A strict-correlation bound on the ground state of three electrons hopping on 7 sites of a body-centred cubic lattice

A finite lattice model has three spin-polarized electrons, at most one per site. With coordinates in units of 1/√3, the sites are A (0,0,0), B (2,0,0), C (0,2,0), D (2,2,0), E (1,1,1), F (3,1,1), G (2,2,2). The Coulomb pair energy 100/r is rounded to w = 100, 87, 61, 52, 50 at squared distances r² = 1, 4/3, 8/3, 11/3, 4. A neutralizing background, −(3/7)Σ_j w_ij, gives the rounded site energies v = A −187, B −213, C −192, D −224, E −252, F −210, G −197. With n_i counting the particles on site i, the Hamiltonian is Ĥ = T + Σ v_i n_i + W, where W is the total repulsion and T hops with amplitude −t = −5 along the bonds AE, BE, BF, CE, DE, DF, EG, FG. E₀ is its lowest eigenvalue.

Bounds are rounded outwards (lower ones down, upper ones up). Gaps come from the printed numbers.

The pair energies are
   B  C  D   E   F   G
A 87 87 61 100  52  50
B    61 87 100 100  61
C       87 100  52  61
D          100 100  87
E               87 100
F                  100

Upper bounds. Without hopping, the best configuration (list of occupied sites) is BCG, with repulsion 61 + 61 + 61 = 183 and site energy −602, so E₀ ≤ −419. A trial vector from diagonalizing 35 states gives E₀ ≤ −423.96, with ⟨n⟩ = A 0.005, B 0.97, C 0.93, D 0.01, E 0.11, F 0.09, G 0.89 (rounding makes them total 3.01). Gaps are relative to the 4.96 that hopping gains.

Lower bounds. For any potential u, Ĥ = (T + Σ (v_i + u_i) n_i) + (W − Σ u_i n_i). The first part describes free fermions, and is at least the sum of its lowest filled levels, which are rounded down here. The second is classical, and is at least its minimum over the 35 configurations.
1. Take u = 0. The filled levels sum to −254.70 − 224.89 − 215.88 = −695.47. The classical minimum is 183, at BCG. So E₀ ≥ −512.47 (gap 1784%).
2. Take u = −v, which leaves bare hopping. The filled levels sum to −13.39 − 4.58 + 0.00 = −17.97. The classical minimum is 183 − 602 = −419, at BCG. So E₀ ≥ −436.97 (gap 262%).
3. Take the mean field of the trial occupations, Σ_{j≠i} w_ij ⟨n_j⟩, rounded and shifted: u = (96, 2, 0, 133, 158, 115, 7). The filled levels sum to −211.45 − 192.29 − 190.48 = −594.22. The classical minimum is 213 − 344 = −131, at ADF. So E₀ ≥ −725.22 (gap 6074%).
4. Maximize over u, which is Kohn–Sham theory with the strictly correlated functional, and round: u = (0, 24, 0, 39, 65, 23, 8). The filled levels sum to −201.09 − 193.61 − 189.02 = −583.72. The classical minimum is 213 − 62 = 151, at ADF (tied with ADG, AEF, BCG and CEF). So E₀ ≥ −432.72 (gap 177%).

Before u is rounded, mixtures of the free ground states and of the classical minima share one density, A 0.26, B 0.50, C 0.74, D 0.10, E 0.40, F 0.40, G 0.60 (uncertified). The gap of 8.76 has two sources: the trial vector lies 5.11 above step 4's sum of levels and 3.65 above its classical minimum. Eight of the vector's likeliest configurations are
configuration | repulsion W | Σu | W − Σu above its minimum | probability
BCG | 61 + 61 + 61 = 183 | 32 | 0 | 0.799
BCF | 61 + 100 + 52 = 213 | 47 | 15 | 0.064
BEG | 100 + 61 + 100 = 261 | 97 | 13 | 0.058
BCE | 61 + 100 + 100 = 261 | 89 | 21 | 0.027
CFG | 52 + 61 + 100 = 213 | 31 | 31 | 0.014
CEG | 100 + 61 + 100 = 261 | 73 | 37 | 0.013
BCD | 61 + 87 + 87 = 235 | 63 | 21 | 0.0058
BEF | 100 + 100 + 87 = 287 | 112 | 24 | 0.0058

Changing the hopping, with u optimized anew and each gap relative to that hopping's gain:
t | E₀ ≥, with u = 0 | E₀ ≥, best u | E₀ ≤ | gap
2 | −507.5 | −423.17 | −419.84 | 396%
5 | −512.5 | −432.72 | −423.96 | 177%
20 | −552.7 | −485.81 | −467.85 | 37%
50 | −653.3 | −593.38 | −573.22 | 13%
200 | −1187.5 | −1131.98 | −1110.84 | 3.1%